Laser alignment of 1,2,4-triazole at 30 GW/cm²

Treat 1,2,4-triazole (SMILES c1nc[nH]n1) as a rigid rotor with polarizabilities 6.87, 7.57 and 4.08 Å³ along its principal axes of inertia a, b and c (B3LYP/def2-SVPD), in a linearly polarized, nonresonant laser. With no angular momentum about the polarization, a state is a function of the polarization's direction n = (x, y, z) in that frame. In GHz, with L = −i n×∇ on the unit sphere, rounded rotational constants, a coupling of 0.3163 per Å³·GW/cm² and an isotropic shift dropped,

H = 10.28 L_x² + 9.87 L_y² + 5.035 L_z² − 26.5x² − 33.1y².

Ignoring nuclear spin, bound the ground level E, the distance δ to the lowest level that is odd under n → −n, and the alignment ⟨y²⟩. All claims are about this model, not about experiment.

Bounds, including derived ones, are rounded outwards (lower ones down, upper ones up). Percentages come from the printed numbers.

Write X = x², Y = y² and Z = z², so that X + Y + Z = 1. Since ‖(iL_x − w·yz)ψ‖² ≥ 0, L_x² ≥ w(Z − Y) − w²YZ for any real w, and cyclically for the other axes. The choices w = (−0.997, 0.704, 0.438) give

10.28 L_x² ≥ −10.24916(Z − Y) − 10.21841252YZ,
9.87 L_y² ≥ 6.94848(X − Z) − 4.89172992ZX,
5.035 L_z² ≥ 2.20533(Y − X) − 0.96593454XY,

so H ≥ U ≈ −21.7569X − 20.6455Y − 17.1976Z − 10.2184YZ − 4.8917ZX − 0.9659XY. A quadratic on a triangle is lowest at a corner, or at a stationary point of an edge or of the inside. The corners give −21.7569, −20.6455 and −17.1976, and the stationary points −21.7670 at (0, 0.669, 0.331) and −21.7625 at (0.966, 0, 0.034). Hence E ≥ −21.768, where the potential alone gives −33.1.

The table shows what each square is worth, with the other w's optimized again. If the w's add to zero, U is the local energy of the exponential of a quadratic form, as in Barta's method. Slack is the distance to the best upper bound below, −21.1295304, relative to the zero-point energy 12.0.

choice | bound | slack
all three free | −21.768 | 5.3%
sum zero: (−1.025, 0.6564, 0.3686) | −21.878 | 6.2%
without 10.28 L_x² | −25.47 | 36%
without 9.87 L_y² | −23.60 | 21%
without 5.035 L_z² | −22.50 | 11%

From above, a constant has energy −59.6/3, so E ≤ −19.866, too high by 11% of the zero-point energy. To converge, keep the spherical harmonics of one parity up to degree J (Ritz's upper bound), and among the rest replace the potential by −33.1. That lowers H and leaves only degree J + 2 coupled, while higher degrees lie above 5.035(J + 4)(J + 5) − 33.1.

J (even, odd) | E | odd level | δ | time
0, 1 | [−21.6, −19.8] | [−10.36, −9.84] | [9.4, 11.8] | 10 ms
2, 3 | [−21.1301, −21.1238] | [−10.28551, −10.28465] | [10.8382, 10.8455] | 9 ms
4, 5 | [−21.1295346, −21.1295304] | [−10.28546157, −10.28546124] | [10.8440, 10.8441] | 10 ms

This passes the three squares at J = 0. Without the laser δ would be 14.905, so it is now 0.73 of that. E is concave in the coefficient 33.1 of −y², with slope −⟨y²⟩. It is at least −21.01036 at 32.8 and −21.24917 at 33.4, and at most −21.12953 midway. So (−21.01036 + 21.12953)/0.3 ≤ ⟨y²⟩ ≤ (−21.12953 + 21.24917)/0.3, and the b axis of 1,2,4-triazole has 0.3972 ≤ ⟨y²⟩ ≤ 0.3988. The last Ritz state has means (0.344, 0.398, 0.258) for (X, Y, Z), uncertified.

Gaps and ratios use the printed bounds unless stated. Intermediate decimals and uncertified values are each rounded from full precision.